Consistent marginals for the spin-1 Ising–Heisenberg two-leg ladder

Each cell n ∈ ℤ has spins aₙ and bₙ of length 1 (ħ = 1), and

H = Σₙ [aᶻₙaᶻₙ₊₁ + bᶻₙbᶻₙ₊₁ + 1.5 aₙ·bₙ].

Bound the ground-state energy per cell, e, by requiring a cluster's density matrix to look translation invariant.

Gaps and percentages come from the printed, rounded numbers.

On the consecutive sites a₁, b₁, a₂, b₂, a₃ (written a₁…a₃), sharing each term equally among its copies gives

K = (1/2) (aᶻ₁aᶻ₂ + aᶻ₂aᶻ₃) + bᶻ₁bᶻ₂ + (3/4) (a₁·b₁ + a₂·b₂),

whose translates add up to H. The lowest sectors of K begin at −3.592 for total Sᶻ = 0 (51 states), −3.96363 for ±1 (45) and −2.484 for ±2 (30). So e ≥ −3.9637 (bounds are verified and rounded outwards). Averaged over translations, the true state has the same reduced density matrix (marginal) on a₁b₁a₂ and a₂b₂a₃, and minimizing ⟨K⟩ under that condition raises the bound to −3.9246. To see what matters, each row below requires one more operator to have the same mean on all its copies in the cluster. Each was picked for its gain and simplicity, from up to 13 tried at that step.

operator | copies' means in the previous optimal density matrix | e ≥ | part of the full gain so far
(aᶻₙ)² | 0.89, 0.92, 1.00 | −3.9262 | 96%
aₙ·bₙ | −1.522, −1.507 | −3.9252 | 98%

The multipliers of these conditions add terms that cancel between translates. Rounded, they give the certificate

K′ = 0.5 aᶻ₁aᶻ₂ + 0.5 aᶻ₂aᶻ₃ + bᶻ₁bᶻ₂ + 0.6 a₁·b₁ + 0.9 a₂·b₂ − 0.08 (aᶻ₁)² − 0.3 (aᶻ₂)² + 0.38 (aᶻ₃)².

The lowest sectors of K′ begin at −3.920 for total Sᶻ = 0, −3.9256 for ±1 and −2.552 for ±2. So e ≥ −3.9256. The last row's −3.9252 uses the multipliers before rounding, and the full −3.9246 uses all the conditions, in separate certificates.

Matrix-product states of bond dimension χ give e ≤ −3.892 (χ = 2) and −3.913 (χ = 4 to 32). The best product state found has −3.500, so the correlation energy is about 0.413. The table's three lower bounds impose no condition, equal means for the terms of H, and equal marginals. The gap from the third to −3.913 is given relative to the correlation energy.

best cluster tried of each length | states | no condition | terms of H | marginals | gap | time
a₁…b₂ | 81 | −3.969 | −3.969 | −3.969 | 14% | 0.2 s
a₁…a₃ | 243 | −3.9637 | −3.939 | −3.9246 | 2.8% | 0.1 s
a₁…b₃ | 729 | −3.948 | −3.9256 | −3.9246 | 2.8% | 0.7 s

Hence −3.9246 ≤ e ≤ −3.913. The lower bound comes from the marginals on a₁…a₃, by a separate certificate that is not printed. On a₁…b₃, operators outside H close 8% of the gap left at −3.9256.

uncertified mean | optimum on 5 spins | on 6 | trial state
aᶻₙaᶻₙ₊₁ | −0.828 | −0.828 | −0.845
bᶻₙbᶻₙ₊₁ | −0.828 | −0.828 | −0.845
aₙ·bₙ | −1.512 | −1.512 | −1.483
(aᶻₙ)² | 0.916 | 0.916 | 0.924

The optimum has entropy 1.33 bits on a₁…a₃ but 1.44 on a₁b₁a₂, a drop that no translation-invariant state can have. On a₁…b₃ the drop is 0.97 bits.

With coefficient g on O = aₙ·bₙ, equal marginals within a₁…b₃ and freshly optimized trial states with χ ≤ 16 give:

g | e ≥ | e ≤ | product state | gap | ⟨O⟩ at the optimum | in the trial state
0.375 | −2.407188 | −2.407176 | −2.375000 | 0.037% | −1.165 | −1.164
0.75 | −2.86926 | −2.86880 | −2.75000 | 0.39% | −1.296 | −1.293
1.5 | −3.9246 | −3.913 | −3.500 | 2.8% | −1.512 | −1.483
2.25 | −5.129 | −5.082 | −4.250 | 5.6% | −1.691 | −1.630
3 | −6.447 | −6.362 | −5.000 | 6.2% | −1.814 | −1.805